H beside a point charge of −0.25 at a separation of 3, lowest π state: a moment bootstrap for the energy, and which identities to add

An electron moves around two fixed point charges on the z axis: A, of charge 1, at z = −1.5, and B, of charge −0.25, at z = 1.5. Its distances are a from A and b from B. E is the lowest level with angular momentum 1 about the z axis. In atomic units, without the constant Coulomb energy between A and B,
  H = −∇²/2 + V, with V = 1/(4b) − 1/a.
A large variational calculation gives E ≈ −0.0785370 (computed), and the continuum for this symmetry starts at 0. The task is to prove a lower bound without a basis set.

The configurations are |a − b| ≤ 3 ≤ a + b. Let c = (a² + b² − 9)/(2ab), the cosine of the angle between the directions to A and B. The lowest state is unique and has no nodes beyond those that its symmetry forces, so it is χ times a function of a and b, where χ = x + iy. As ∇²χ = 0, ∇²(χf) = χΔf, where Δf = ∇²f + 2∇χ·∇f/χ. Then
  |∇a|² = 1, |∇b|² = 1, ∇a·∇b = c, Δa = 4/a, Δb = 4/b.

Let ψ be the lowest state, ⟨X⟩ the mean of X with weight |ψ|², and g = ∇ ln(ψ/χ). For any function f, ⟨f(H − E)⟩ = 0, which after integrating by parts reads
  ⟨f|g|²/2 + f(V − E) − Δf/4⟩ = 0.
For any vector field Y, integrating by parts gives
  ⟨Y·g + div Y/2⟩ = 0,
where div includes the weight |χ|², so that div(h∇v) = ∇h·∇v + hΔv. Here Y and ∇f must stay bounded near the charges, have no jumps, and grow at most like a power, so that no boundary term is left. The bootstrap keeps a few of these identities, forgets that they come from a wave function, and allows any probability distribution of the configuration and of g that satisfies them. The bound is the lowest energy of any allowed distribution. An identity that this distribution already satisfies can't improve it alone. One that it violates may not either, if other distributions tie with it. To prove a bound, add the identities with multipliers, so that f and Y become sums. Completing the square in g gives
  ⟨f(V − E) − Δf/4 + div Y/2 − |Y|²/(2f)⟩ ≤ 0, provided that f ≥ 0.
So if the function in these brackets is nowhere negative with E₀ in place of E, then (E − E₀)⟨f⟩ ≥ 0, and E ≥ E₀. “Proved” means that this was verified rigorously for all configurations by Bernstein subdivision. Proved bounds are rounded down, and the gaps and their percentages come from the bounds and E as printed. Limits are for ε → 0⁺, and a vanishing probability can still add to a mean that is large there. The distributions are rounded, so they meet even the kept identities only to within about 3% of their terms.

Each round scans a list of 28 simple identities for single additions, taking each f with its matching Y. It also looks for groups, by adding all the identities up to some degree and, if they gain, dropping the least useful in turn. It sets aside additions that gain too little, are numerically doubtful, or would bring more than 6 new identities or 17 in all. Of the rest it keeps the one with the largest estimate of ln(old gap/new gap)/(n + 1), even if another has a better bound. Here n is the number of identities added, and the gap is to the computed E. Any other additions shown are picked afterwards, and only if their bounds are worse and don't nearly tie. The tests on the distributions also come afterwards, and play no part in the choice.

Start with (1), (2) and (3):
  (1) f = 1: ⟨|g|²⟩/2 + ⟨1/b⟩/4 − ⟨1/a⟩ − E = 0.
  (2) Y = ∇a: ⟨∇a·g⟩ + 2⟨1/a⟩ = 0.
  (3) Y = ∇b: ⟨∇b·g⟩ + 2⟨1/b⟩ = 0.
With f = 1 and Y = 0.509∇a − 0.07∇b, E ≥ −0.0964 is proved, which leaves a gap of 0.018 to the computed E.
The allowed distribution with the lowest energy is about this one (computed), which no wave function has:
  probability 0.78 at a = 1/ε + 3, b = 1/ε (far away, on the axis, on the side of B), with g = −0.509∇a + 0.07∇b
  probability 0.22 at a = 0.95, b = 2.05 (between A and B, on the side of A), with g = −0.509∇a + 0.07∇b

Round 1. Some of the candidate identities, tested on this distribution with E = −0.0964:
  (4) f = a²: ⟨a²|g|²⟩/2 − 5/2 + ⟨a²/b⟩/4 − ⟨a⟩ − E⟨a²⟩ = 0.
    Here the left side tends to +∞.
  (5) Y = a²∇a: ⟨a²∇a·g⟩ + 3⟨a⟩ = 0.
    Here the left side tends to −∞.
  (6) Y = a²∇b: ⟨a²∇b·g⟩ + 2⟨a²/b⟩ + ⟨ac⟩ = 0.
    Here the left side tends to −∞.
  (7) f = b: ⟨b|g|²⟩/2 − ⟨1/b⟩ + 1/4 − ⟨b/a⟩ − E⟨b⟩ = 0.
    Here the left side tends to +∞.
Adding identities to those kept so far would give (computed):
  (4), (5) and (6): E ≥ −0.0817
  (7): E ≥ −0.0815
Keep (7). With f = 1 + 0.015b and Y = 0.538∇a − 0.07∇b, E ≥ −0.0816 is proved, which leaves a gap of 0.0031.
The allowed distribution with the lowest energy is about this one (computed), which no wave function has:
  probability 0.935 at a = 5.7, b = 7.4 (on the side of A), with g = −0.484∇a + 0.063∇b
  probability 0.065 at a = 1.2, b = 1.8 (between A and B, on the side of A), with g = −0.524∇a + 0.068∇b

Round 2. Some of the candidate identities, tested on this distribution with E = −0.0816:
  (8) Y = a∇b: ⟨a∇b·g⟩ + 2⟨a/b⟩ + ⟨c⟩/2 = 0.
    Here the left side is −2.01 + 1.53 + 0.40 ≈ −0.08.
  (9) f = a: ⟨a|g|²⟩/2 − ⟨1/a⟩ − 1 + ⟨a/b⟩/4 − E⟨a⟩ = 0.
    Here the left side is 0.50 − 0.22 − 1.00 + 0.19 + 0.44 ≈ −0.09.
  (10) Y = b∇b: ⟨b∇b·g⟩ + 5/2 = 0.
    Here the left side is −2.60 + 2.50 ≈ −0.10.
Adding identities to those kept so far would give (computed):
  (8): E ≥ −0.08136
  (9): E ≥ −0.08072
  (10): E ≥ −0.08143
Keep (9). With f = 1 − 0.011a + 0.026b and Y = 0.5395∇a − 0.071∇b, E ≥ −0.0808 is proved, which leaves a gap of 0.0023.
The allowed distribution with the lowest energy is about this one (computed), which no wave function has:
  probability 0.806 at a = 5.2, b = 6.8 (on the side of A), with g = −0.482∇a + 0.063∇b
  probability 0.14 at a = 11, b = 8 (on the axis, on the side of B), with g = −0.496∇a + 0.065∇b
  probability 0.054 at a = 1.05, b = 1.95 (between A and B, on the side of A), with g = −0.519∇a + 0.068∇b

Round 3. Some of the candidate identities, tested on this distribution with E = −0.0808:
  (11) Y = b∇a: ⟨b∇a·g⟩ + 2⟨b/a⟩ + ⟨c⟩/2 = 0.
    Here the left side is −2.87 + 2.51 + 0.41 ≈ 0.05.
  (8) as above.
    Here the left side is −2.20 + 1.68 + 0.41 ≈ −0.11.
  (10) as above.
    Here the left side is −2.48 + 2.50 ≈ 0.02.
Adding identities to those kept so far would give (computed):
  (8) and (11): E ≥ −0.08020
  (11): E ≥ −0.08064
  (10): no gain (meaning under about 1% of what is left to gain)
  (8): E ≥ −0.08069
Keep (8) and (11). With f = 1 − 0.017a + 0.09b and Y = (0.5365 + 0.03b)∇a + (−0.042 − 0.006a)∇b, E ≥ −0.08024 is proved, which leaves a gap of 0.0017.
The allowed distribution with the lowest energy is about this one (computed), which no wave function has:
  probability 0.859 at a = 6, b = 6.8 (on the side of A), with g = −0.49∇a + 0.052∇b
  probability 0.09 at a = 4.1, b = 7.1 (on the axis, on the side of A), with g = −0.478∇a + 0.042∇b
  probability 0.051 at a = 1.45, b = 1.55 (between A and B, on the side of A), with g = −0.523∇a + 0.045∇b
  probability 0.025ε at a = ε, b = 3 + ε (at A), with g = −0.493∇a + 0.033∇b

Round 4. Some of the candidate identities, tested on this distribution with E = −0.08024:
  (12) Y = a∇a: ⟨a∇a·g⟩ + 5/2 = 0.
    Here the left side is −2.49 + 2.50 ≈ 0.01.
  (13) f = b²: ⟨b²|g|²⟩/2 − 5/2 − ⟨b²/a⟩ + ⟨b⟩/4 − E⟨b²⟩ = 0.
    Here the left side is 4.36 − 2.50 − 8.04 + 1.64 + 3.56 ≈ −0.98.
  (14) Y = b²∇a: ⟨b²∇a·g⟩ + 2⟨b²/a⟩ + ⟨bc⟩ = 0.
    Here the left side is −19.7 + 16.1 + 5.8 ≈ 2.2.
  (15) f = a²b: ⟨a²b|g|²⟩/2 − ⟨a²/b⟩ − 5⟨b⟩/2 + ⟨a²⟩/4 − ⟨ab⟩ − ⟨ac⟩ − E⟨a²b⟩ = 0.
    Here the left side is 21.8 − 4.8 − 16.4 + 8.1 − 37.8 − 4.9 + 17.7 ≈ −16.3.
  (10) as above.
    Here the left side is −2.50 + 2.50 ≈ 0.00.
  (4) as above.
    Here the left side is 3.21 − 2.50 + 1.21 − 5.60 + 2.61 ≈ −1.07.
Adding identities to those kept so far would give (computed):
  (12): no gain
  (10): no gain
  (4), (13), (14) and (15): E ≥ −0.07902
Keep (4), (13), (14) and (15). Leaving one of them out would give, for example (computed):
  (13), (14) and (15) alone: E ≥ −0.07951
  (4), (13) and (14) alone: E ≥ −0.08017
With f = 1 + 0.0034a + 0.0878b − 0.0028a² − 0.0044b² + 0.00017a²b and Y = (0.5446 + 0.026b − 0.001b²)∇a + (−0.0365 − 0.0123a)∇b, E ≥ −0.07903 is proved, which leaves a gap of 0.00049.
The allowed distribution with the lowest energy is left out, because once rounded it would make an addition that gains look useless.

Round 5. Some of the candidate identities:
  (16) Y = a²b∇a: ⟨a²b∇a·g⟩ + 3⟨ab⟩ + ⟨a²c⟩/2 = 0.
Adding identities to those kept so far would give (computed):
  (10): E ≥ −0.07895
  (12): E ≥ −0.07898
  (5): E ≥ −0.07901
  (16): E ≥ −0.07893
Keep (16). With f = 1 + 0.011a + 0.0789b − 0.0042a² − 0.0074b² + 0.00056a²b and Y = (0.5403 + 0.0234b − 0.0022b² + 0.00016a²b)∇a + (−0.038 − 0.0144a)∇b, E ≥ −0.07895 is proved, which leaves a gap of 0.00041.
The allowed distribution with the lowest energy is about this one (computed), which no wave function has:
  probability 0.695 at a = 4.2, b = 5.4 (on the side of A), with g = −0.5∇a + 0.08∇b
  probability 0.26 at a = 10, b = 10 (in the midplane), with g = −0.55∇a + 0.14∇b
  probability 0.032 at a = 11, b = 14 (on the axis, on the side of A), with g = −0.582∇a + 0.16∇b
  probability 0.009 at a = 2.3, b = 0.7 (between A and B, on the side of B), with g = −0.526∇a + 0.067∇b
  probability 0.004 at a = 0.25, b = 2.75 (between A and B, on the side of A), with g = −0.505∇a + 0.036∇b

Round 6. Some of the candidate identities, tested on this distribution with E = −0.07895:
  (10) as above.
    Here the left side is −2.44 + 2.50 ≈ 0.06.
  (12) as above.
    Here the left side is −2.51 + 2.50 ≈ −0.01.
  (17) f = ab: ⟨ab|g|²⟩/2 − ⟨a/b⟩ − ⟨b/a⟩ + ⟨a⟩/4 − ⟨b⟩ − ⟨c⟩/2 − E⟨ab⟩ = 0.
    Here the left side is 4.21 − 0.86 − 1.24 + 1.47 − 6.82 − 0.42 + 3.69 ≈ 0.03.
  (5) as above.
    Here the left side is −17.8 + 17.7 ≈ −0.1.
  (18) Y = ab∇b: ⟨ab∇b·g⟩ + 5⟨a⟩/2 + ⟨bc⟩/2 = 0.
    Here the left side is −17.4 + 14.7 + 3.0 ≈ 0.3.
  (6) as above.
    Here the left side is −15.7 + 10.4 + 5.2 ≈ −0.1.
  (19) Y = ab∇a: ⟨ab∇a·g⟩ + 5⟨b⟩/2 + ⟨ac⟩/2 = 0.
    Here the left side is −19.7 + 17.0 + 2.6 ≈ −0.1.
  (20) Y = b²∇b: ⟨b²∇b·g⟩ + 3⟨b⟩ = 0.
    Here the left side is −19.5 + 20.5 ≈ 1.0.
Adding identities to those kept so far would give (computed):
  (6): E ≥ −0.07892
  (5): E ≥ −0.07889
  (5), (10), (12), (17) and (18): E ≥ −0.07874
  (17), (18) and (19): E ≥ −0.07887
  (20): E ≥ −0.07889
Keep (5), (10), (12), (17) and (18). Leaving one of them out would give, for example (computed):
  (5), (10), (12) and (17) alone: E ≥ −0.07887
  (10), (12), (17) and (18) alone: E ≥ −0.07887
With f = 1 + 0.1254a + 0.14066b − 0.0191a² − 0.004ab − 0.01216b² + 0.001434a²b and Y = (0.58917 + 0.04a + 0.061b − 0.007a² − 0.0063b² + 0.00053a²b)∇a + (0.00774 − 0.029a − 0.0143b + 0.0026ab)∇b, E ≥ −0.07875 is proved, which leaves a gap of 0.00021.

With 17 identities, the gap is 1.2% of the first one, and 0.27% of the binding energy.